Spectral gap of a quantum graph with 13 vertices and 16 wires

The wires are AE, CJ of length 1; BD, DF, EH, FG, FH, GJ, JM of length 2; AB, AC, BE, CK, DL, EG, HI of length 3. The Hamiltonian is −d²/dx², with ψ continuous and outgoing slopes that add up to zero at each vertex, so λ₁ = 0. Bound the gap λ₂. Does an extra wire raise it or lower it?

Bounds are rounded outwards (lower ones down, upper ones up). Percentages and ratios come from the printed bounds.

Cutting CK, DL, HI or JM disconnects the graph, so rearrangement compares it only with an interval of the same length 37 (Nicaise): λ₂ ≥ π²/1369 ≥ 0.00720.

From above, take ψ linear on each wire, with A = 0, B = −3, C = 7, D = −5, E = −1, F = −3, G = 1, H = −3, I = −4, J = 6, K = 10, L = −7, M = 7.

wire | ℓ | ∫ψ′² | ∫ψ | ∫ψ²
AB | 3 | 3 | −9/2 | 9
AC | 3 | 49/3 | 21/2 | 49
AE | 1 | 1 | −1/2 | 1/3
BD | 2 | 2 | −8 | 98/3
BE | 3 | 4/3 | −6 | 13
CJ | 1 | 1 | 13/2 | 127/3
CK | 3 | 3 | 51/2 | 219
DF | 2 | 2 | −8 | 98/3
DL | 3 | 4/3 | −18 | 109
EG | 3 | 4/3 | 0 | 1
EH | 2 | 2 | −4 | 26/3
FG | 2 | 8 | −2 | 14/3
FH | 2 | 0 | −6 | 18
GJ | 2 | 25/2 | 7 | 86/3
HI | 3 | 1/3 | −21/2 | 37
JM | 2 | 1/2 | 13 | 254/3
all | 37 | 167/3 | −5 | 2069/3

With its mean removed, λ₂ ≤ (167/3)/(2069/3 − (−5)²/37) = 6179/76478 ≤ 0.08080.

On all such functions, ∫ψ′² − 0.078∫ψ² has the diagonal (1.485, 0.9587, 1.485, 1.151, 1.933, 1.344, 1.151, 1.151, 0.2553, 1.87, 0.2553, 0.2553, 0.448) and the off-diagonals −1.013 for ℓ = 1, −0.526 for ℓ = 2 and −0.3723 for ℓ = 3. Of its pivots 1.48, 0.865, 1.38, 0.829, 0.526, 0.892, 0.334, −2.95, 0.302, 1.21, 0.118, 0.137, 0.025, one is negative, so these functions' gap exceeds 0.078. The rest of a general ψ vanishes at the vertices, adds its energy without a cross term, and costs at least π²/9. By Cauchy–Schwarz, 1/λ₂ ≤ 1/0.078 + 9/π², so λ₂ ≥ 0.07282. Dividing the wires into equal elements, the same two arguments give:

length | nodes | lower | upper | width/upper | time
1 | 34 | 0.07641 | 0.07701 | 0.78% | 3 ms
1/2 | 71 | 0.07649 | 0.07664 | 0.20% | 6 ms
1/4 | 145 | 0.076510 | 0.076548 | 0.050% | 20 ms
1/8 | 293 | 0.0765157 | 0.0765251 | 0.012% | 80 ms

On a wire of length ℓ, a solution of energy k² is fixed by its end values, which allows an exact count. The number of levels below k² is Σ⌊kℓ/π⌋ plus the number of negative Gaussian pivots of the vertex matrix with diagonal Σ cot kℓ and off-diagonals −1/sin kℓ.

Here every kℓ is below π, so only the pivots count.

k | pivots, A to M | count
0.27661 | 5.35, 3.11, 4.97, 2.98, 1.80, 3.17, 1.00, −14.8, 1.04, 4.31, 0.405, 0.467, 0.00023 | 1
0.27662 | 5.35, 3.11, 4.97, 2.98, 1.80, 3.17, 1.00, −14.8, 1.04, 4.31, 0.404, 0.467, −6.2×10⁻⁵ | 2

The count alone gives 0.0765130 ≤ λ₂ ≤ 0.0765187, and its lower bound is 11 times the first one. The elements' best lower bound is sharper, so in all 0.0765157 ≤ λ₂ ≤ 0.0765187.

An extra wire adds both a connection and some length. The same count is repeated for four of the 78 pairs of vertices, starting where the trial ψ differs most.

added | ℓ | trial ψ at its vertices | new λ₂ ≥ | new λ₂ ≤ | change of midpoint
KL | 1 | 10, −7 | 0.10383 | 0.10384 | +36%
KL | 3 | 10, −7 | 0.087962 | 0.087964 | +15%
KL | 8 | 10, −7 | 0.051800 | 0.051801 | −32%
IJ | 1 | −4, 6 | 0.088359 | 0.088360 | +15%
IJ | 3 | −4, 6 | 0.082947 | 0.082948 | +8.4%
IJ | 8 | −4, 6 | 0.065894 | 0.065896 | −14%
BL | 1 | −3, −7 | 0.078048 | 0.078049 | +2.0%
BL | 3 | −3, −7 | 0.072889 | 0.072891 | −4.7%
BL | 8 | −3, −7 | 0.052611 | 0.052612 | −31%
AE | 1 | 0, −1 | 0.077739 | 0.077740 | +1.6%
AE | 3 | 0, −1 | 0.077054 | 0.077055 | +0.70%
AE | 8 | 0, −1 | 0.076517 | 0.076518 | unresolved

Among these, the largest rise is 36%, for KL of length 1, and the largest fall is 32%, for KL of length 8.